A two-dimensional acceptor with heavy–light hole mixing

In effective atomic units H = ½p² + 0.3[(p_x² − p_y²)σ_x + 2p_xp_yσ_y] − 2σ_z − 1/r, with Pauli matrices σ for the two hole subbands. Enclose E, the lowest level with F_z = L_z + σ_z = 0, in the 2D continuum.

Bounds are rounded outwards (lower ones down, upper ones up), and each ε up to which W ≥ 0 is proved is rounded down. Gaps and percentages come from the printed numbers.

The bands' inverse masses are 0.4 and 1.6. At p = 0 the states σ_z = 1, −1 have energies −2 and 2, so the lowest edge is E₀ = −2. The kinetic energy is ½p·Gp for a 4×4 matrix G, whose symmetric choice has eigenvalues −0.2, 1 (×2) and 2.2. The momenta commute, so 0.6iε_abσ_z can be added to G_ab for free, which makes them 0.4 (×3) and 2.8.

The kinetic energy is at least 0.2p², and the sector's lowest Coulomb level has n = 3/2, so E ≥ −1/(2·0.4·1.5²) − 2 ≥ −2.5556. From above, the trial function r e^(−λr) with n, m, spin = 3/2, −1, ↑ has ⟨H⟩ = 0.5λ² − (2/3)λ − 2, and λ = 0.67 gives E ≤ −2.2222.

To prove E ≥ ε, show that H − ε has no negative eigenvalue. For a share t of the kinetic energy, write H − ε = [t(p² + λ²)/2 − 1/r] + W. The bracket is diagonal in the Sturmians, which are Coulomb functions with the common exponent λ and ⟨1/r⟩ = 1. Its entries are tλn − 1, with n = radial nodes + |m| + ½, so only the first few are negative. W is a sum of squares ‖Xψ‖². Projecting each Xψ on a few Sturmians can only lower it, and leaves a finite matrix (Bazley–Fox).

Take t = 0.39, λ = 1.7 and ε = −2.5636, so that W = ½p·(G − 0.39)p + diag(0.00005, 4.00005). Drop the last term, which is positive. Let c₁ to c₈ be ψ's coefficients on (n, m, spin) = (3/2, 1, ↓), (3/2, −1, ↑), (5/2, 1, ↓), (5/2, −1, ↑), (7/2, 1, ↓), (7/2, −1, ↑), (9/2, 1, ↓), (9/2, −1, ↑). The bracket is nonnegative on all others, and on these it gives
  −0.0055c₁² − 0.0055c₂² + 0.6575c₃² + 0.6575c₄² + 1.3205c₅² + 1.3205c₆² + 1.9835c₇² + 1.9835c₈².
Projected on n ≤ 7/2, the term in p·(G − t)p adds
  0.7773(c₁ + 0.9841c₂ + 0.5761c₃ + 0.5682c₄ − 0.003125c₅ − 0.001729c₇)²
  + 0.02445(c₂ + 0.03950c₃ + 0.5372c₄ + 0.09776c₅ − 0.09933c₆ + 0.05409c₇ − 0.05496c₈)²
  + 1.035(c₃ + 0.9858c₄ + 0.7032c₅ + 0.6972c₆ − 0.003052c₇ + 5.131e-5 c₈)²
  + 0.02910(c₄ + 0.1404c₅ + 0.5647c₆ + 0.1088c₇ − 0.1103c₈)²
  + 1.288(c₅ + 0.9901c₆ + (√15/5)c₇ + 0.7669c₈)²
  + 0.02537(c₆ + (√15/5)c₈)²
  + 0.5143(c₇ + (120/121)c₈)²
  + 0.008465(c₈)².
The sum has the diagonal 0.772, 0.772, 1.95, 1.95, 3.12, 3.12, 3.27, 3.27. Eliminating c₈ down to c₁ gives the pivots 3.27, 2.77, 2.69, 2.01, 1.69, 1.08, 0.625, 0.013. With no negative pivots, E ≥ −2.5636.

Now every square is projected on n ≤ N + 1. The upper bound is Rayleigh–Ritz's on n ≤ N, with its own λ, and both are checked in interval arithmetic.
N | functions | λ | t | lower | upper | gap/binding | seconds, given λ
3/2 | 2 | 1.1 | 0.398 | −2.2434 | −2.2270 | 0.069 | 0.08
5/2 | 4 | 1.1 | 0.39 | −2.2399 | −2.2335 | 0.027 | 0.08
7/2 | 6 | 1.1 | 0.39 | −2.23727 | −2.2358 | 0.0062 | 0.08
11/2 | 10 | 1.1 | 0.39 | −2.236932 | −2.236808 | 5.2e-4 | 0.09
15/2 | 14 | 1.1 | 0.391 | −2.236892 | −2.2368743 | 7.5e-5 | 0.09
21/2 | 20 | 1.1 | 0.391 | −2.2368844 | −2.23688158 | 1.2e-5 | 0.08
29/2 | 28 | 0.8 | 0.399 | −2.23688235 | −2.236881839 | 2.2e-6 | 0.09
41/2 | 40 | 1 | 0.399 | −2.236881877 | −2.236881839 | 1.6e-7 | 0.1
The binding energy obeys 0.236881839 ≤ E₀ − E ≤ 0.236881877, and relative gaps use its lower end. The earlier lower bounds fall short of the best upper one by 135% (heaviest mass) and 138% (the worked projection).

At N = 21/2 and λ = 1.1, a small t leaves more Sturmians with tλn < 1, and a large t makes W ≥ 0 fail sooner:
t | 1/(tλ) | W ≥ 0 is proved up to ε = | lower
0.04 | 22.7 | −2.0242 | none found
0.1 | 9.09 | −2.0605 | −2.23704
0.2 | 4.55 | −2.1210 | −2.236960
0.39 | 2.33 | −2.2360 | −2.2368847
0.391 | 2.33 | −2.2366 | −2.2368844

The best Ritz function's moments (uncertified), with the first trial's in brackets, are ⟨1/r⟩ ≈ 0.507 (0.447), ⟨r⟩ ≈ 2.73 (2.99), ⟨p²⟩ ≈ 0.588 (0.449) and ⟨σ_z⟩ ≈ 0.992 (1.00).

Other levels, bounded the same way:
sector | level | lower | upper | level − E ≥ | ≤
F_z = 1 | 1 | −4.60078 | −4.60024 | −2.36390 | −2.36335
F_z = 2 | 1 | −2.23431 | −2.23430 | 0.00257 | 0.00259
F_z = −1 | 1 | −2.08614 | −2.08587 | 0.15074 | 0.15102

Varying the coefficient of −σ_z:
coefficient of −σ_z | E₀ | binding at least | at most
0 | 0 | 0.55555 | 0.55557
1 | −1 | 0.25509 | 0.25510
2 | −2 | 0.23688 | 0.23689
4 | −4 | 0.22913 | 0.22914
8 | −8 | 0.22558 | 0.22560